Sharing the kinetic energy among the terms of the potential 10r + r³

In the continuum in three dimensions, H = −∇² + V(r) (ħ = 1, mass ½), with V(r) = 10r + r³. Bound the lowest level E for ℓ = 0, ℓ = 1 and ℓ = 3 by splitting H into two one-term problems. Errors, in brackets, are relative to the kinetic energy.

Bounds are rounded outwards (lower ones down, upper ones up), and the scaled levels ε are rounded down. Errors come from the printed numbers.

Give each term a share x of T = −∇². The lowest level of a sum is at least the sum of the lowest levels, which by scaling are 10^(2/3) x^(1/3) ε for 10r and x^(3/5) ε for r³. Each ε is the level for coefficients of unit size. It depends on λ, where the centrifugal term is (λ² − ¼)/r². Validated node counts bound ε from below. The best shares make ⟨T⟩ equal in the pieces' own ground states. Next, λ²/r² can have its own shares y, so that a piece's kinetic part is proportional to x(−d²/dr² − 1/(4r²)) + yλ²/r², and its own λ is λ√(y/x). The best y make the pieces agree on ⟨1/r²⟩ too. Moments are uncertified, as is a piece's slack, which is its energy in the true state minus its lowest level. Errors are measured from the middle of the true level's interval.

For ℓ = 0, λ = 0.5, and the true level has 11.409538 < E < 11.409539, ⟨T⟩ ≈ 4.14 and ⟨1/r²⟩ ≈ 5.83. With ε = 2.3381 and 3.45056, equal shares give 8.614 + 2.277, or E ≥ 10.89 (13%), and ⟨T⟩ ≈ 5.74 and 2.73. Shares 0.821 and 0.179 give 10.1620 + 1.2291, or E ≥ 11.391 (0.45%), with ⟨T⟩ ≈ 4.13 and 4.12, and ⟨1/r²⟩ ≈ 5.95 and 5.19. With both kinds of share:
term | x | y | own λ | ε | level | ⟨1/r²⟩ | share of slack
10r | 0.8 | 0.858 | 0.51781 | 2.35809 | 10.1607 | 5.83 | 25%
r³ | 0.2 | 0.142 | 0.42131 | 3.24627 | 1.2360 | 5.84 | 75%
This sums to E ≥ 11.396 (0.33%), so y removes 27% of the error. The radial function exp(−½(r/b)²) has ⟨H⟩ ≈ 1.5/b² + 11.2838b + 2.25676b³. At b = 0.602 that is 4.1390 + 6.7928 + 0.4924, so E ≤ 11.425 (0.37%). The radial function exp(−½(r/b)^1.8) has ⟨H⟩ ≈ 1.2412153/b² + 12.355282b + 3.077456b³. At b = 0.548 that is 4.133196 + 6.770695 + 0.506446, so E ≤ 11.41034 (0.019%).

For ℓ = 1, λ = 1.5, and the true level has 16.896286 < E < 16.896287, ⟨T⟩ ≈ 6.38 and ⟨1/r²⟩ ≈ 1.75. With ε = 3.36125 and 6.19185, equal shares give 12.383 + 4.085, or E ≥ 16.46 (6.8%), and ⟨T⟩ ≈ 8.26 and 4.90. Shares 0.739 and 0.261 give 14.105299 + 2.765698, or E ≥ 16.870 (0.41%), with ⟨T⟩ ≈ 6.36 and 6.36, and ⟨1/r²⟩ ≈ 1.78 and 1.63. With both kinds of share:
term | x | y | own λ | ε | level | ⟨1/r²⟩
10r | 0.68 | 0.771 | 1.5972 | 3.45226 | 14.0909 | 1.75
r³ | 0.32 | 0.229 | 1.2689 | 5.53681 | 2.7948 | 1.75
This sums to E ≥ 16.885 (0.18%), so y removes 57% of the error. The radial function r exp(−½(r/b)^1.9) has ⟨H⟩ ≈ 2.2370047/b² + 15.87743b + 5.370993b³. At b = 0.592 that is 6.382980 + 9.399439 + 1.114345, so E ≤ 16.89677 (0.0076%).

For ℓ = 3, λ = 3.5, and the true level has 26.890993 < E < 26.890994, ⟨T⟩ ≈ 10.8 and ⟨1/r²⟩ ≈ 0.692. With ε = 5.05092 and 12.2734, equal shares give 18.608 + 8.097, or E ≥ 26.70 (1.8%), and ⟨T⟩ ≈ 12.4 and 9.72. Shares 0.616 and 0.384 give 19.9479 + 6.9114, or E ≥ 26.859 (0.30%), with ⟨T⟩ ≈ 10.8 and 10.8, and ⟨1/r²⟩ ≈ 0.705 and 0.670. With both kinds of share:
term | x | y | own λ | ε | level | ⟨1/r²⟩
10r | 0.53 | 0.64 | 3.8461 | 5.31407 | 19.96117 | 0.692
r³ | 0.47 | 0.36 | 3.0632 | 10.8902 | 6.92300 | 0.692
This sums to E ≥ 26.8841 (0.064%), so y removes 78% of the error. The radial function r³ exp(−½(r/b)^1.9) has ⟨H⟩ ≈ 3.9189592/b² + 22.086839b + 12.75108b³. At b = 0.602 that is 10.813786 + 13.296277 + 2.781868, so E ≤ 26.89194 (0.0088%).